Closed-walk bounds for the Kitaev model on the Kekulé honeycomb lattice, K = (3, 1)

Spins 1/2, with their three Pauli matrices Γ, sit on the infinite Kekulé honeycomb lattice. Its 2D cell has six sites (A1 to A6), and A6(0,−1) is A6 shifted by (0,−1) cells. Each cell's nine bonds form two symmetry classes:
class 1, K₁ = 3: A1–A2, A1–A4, A2–A3, A3–A6, A4–A5, A5–A6 (making hexagons)
class 2, K₂ = 1: A1–A6(0,−1), A2–A5(1,−1), A3–A4(1,0) (making dimers)
A site uses a different Γ for each of its bonds in H = Σ K ΓᵢΓⱼ. Bound the ground-state energy per site, e, without assuming a flux sector.

Bounds are rounded outwards (lower ones down, upper ones up), and any percentage after “over” down. Gaps come from the printed bounds.

Kitaev's mapping turns H into free Majorana fermions with conserved bond signs uᵢⱼ = −uⱼᵢ = ±1. For the best signs, e = −⟨|ε|⟩/2, averaged over the eigenvalues ε of Mᵢⱼ = iKuᵢⱼ. Row sums show |ε| ≤ 7. The moments μₙ = ⟨εⁿ⟩ count closed walks, and odd loops cancel against their reverses. Let w₁, w₂, w₃, w₄ be the mean product of iu around these loops, from −1 (π flux) to 1:
w₁: A1–A2–A3–A6–A5–A4, one hexagon a cell
w₂: A1–A4–A3(−1,0)–A2(−1,0)–A5(0,−1)–A6(0,−1), two hexagons a cell
w₃: A1–A2–A3–A6–A5–A4–A3(−1,0)–A2(−1,0)–A5(0,−1)–A6(0,−1), six decagons a cell
w₄: A1–A2–A5(1,−1)–A4(1,−1)–A3(0,−1)–A6(0,−1)–A5(0,−1)–A2(−1,0)–A3(−1,0)–A4, three decagons a cell
With ΣK² = 19 at A1,
  μ₂ = 19
  μ₄ = 559
  μ₆ = 18631 + 1458w₁ + 108w₂
  μ₈ = 661087 + 116640w₁ + 12096w₂
  μ₁₀ = 24383719 + 6677640w₁ + 905040w₂ + 43740w₃ + 7290w₄

Cauchy–Schwarz gives e ≥ −√μ₂/2 ≥ −2.1795. An even polynomial that touches t = |ε| from above at 3 and 6 uses more:
  32076 + 6075t² − 108t⁴ + t⁶ − 26244t = (t − 3)²(t − 6)²(99 + 18t + t²) ≥ 0.
Averaging gives 26244⟨|ε|⟩ ≤ 105760 + 1458w₁ + 108w₂, which is at most 107326, at w₁ = 1 and w₂ = 1. So e ≥ −53663/26244 > −2.0448.

For a trial sector, take u = 1 along each bond as listed, but −1 on A1–A2 and A3–A6, repeated in every cell. Then w₁ = 1, w₂ = 1, w₃ = 1 and w₄ = 1, and this sector has μ₄ = 559 and μ₆ = 20197. Hölder's inequality gives e ≤ −√(μ₂³/μ₄)/2 ≤ −1.7514, and polynomials under |ε| of degree 8, 12, 16, 20 and 60 give −1.9891, −2.0234, −2.0325, −2.0347 and −2.0354. An uncertified band sum is −2.0354.

Any even polynomial above |ε| on [0, 7] bounds e from below once every loop is given its worst flux. A linear program picks one of each degree, and Sturm's theorem checks it. The last two columns describe the uncertified optimum, and like the gap they use the loop relations.
degree | loop types | e ≥ | with loop relations | relative gap to −2.0354 | touches at t | w₁, w₂, w₃, w₄
2 | 0 | −2.1795 | −2.1795 | 7.1% | 4.4 | –
4 | 0 | −2.0744 | −2.0744 | 1.9% | 3.5, 7.0 | –
6 | 2 | −2.0437 | −2.0437 | 0.41% | 3.0, 6.3 | 1, 1
8 | 2 | −2.0393 | −2.0393 | 0.19% | 2.9, 5.9, 7.0 | 1, 1
10 | 4 | −2.0374 | −2.0374 | 0.098% | 2.8, 5.1, 6.5 | 1, 1, 1, 1
12 | 5 | −2.0365 | −2.0363 | 0.044% | 2.7, 4.1, 6.2, 7.0 | 1, 1, 1, 1
14 | 14 | −2.0359 | −2.0357 | 0.015% | 2.5, 3.6, 5.9, 6.8 | 1, 1, 1, 1
16 | 21 | −2.0359 | −2.0356 | 0.0098% | 2.5, 3.5, 5.8, 6.5, 7.0 | 1, 1, 1, 1
18 | 57 | −2.0359 | −2.0356 | 0.0098% | 2.4, 3.4, 5.4, 6.1, 6.8 | 1, 1, 1, 1
20 | 107 | −2.0359 | −2.0355 | 0.0049% | 2.4, 3.3, 4.4, 5.9, 6.7, 7.0 | 1, 1, 1, 1
The 8036 loop relations at degree 20 are among the linear inequalities that follow when two loops' signs fix that of a third.

The best lower bound is the table's entry for degree 20 with loop relations, from a separate polynomial that isn't printed. So −2.0355 ≤ e ≤ −2.0354. At degree 20 with the loop relations, w₁ ≤ 0.99 would force e ≥ −2.0348, so over 99% of those hexagons have zero flux; and w₂ ≤ 0.88 would force e ≥ −2.0353, so over 94% of those hexagons have zero flux; and w₃ ≤ 0.88 would force e ≥ −2.0353, so over 94% of those decagons have zero flux. Only w₁, w₂ and w₃ were tested in this way.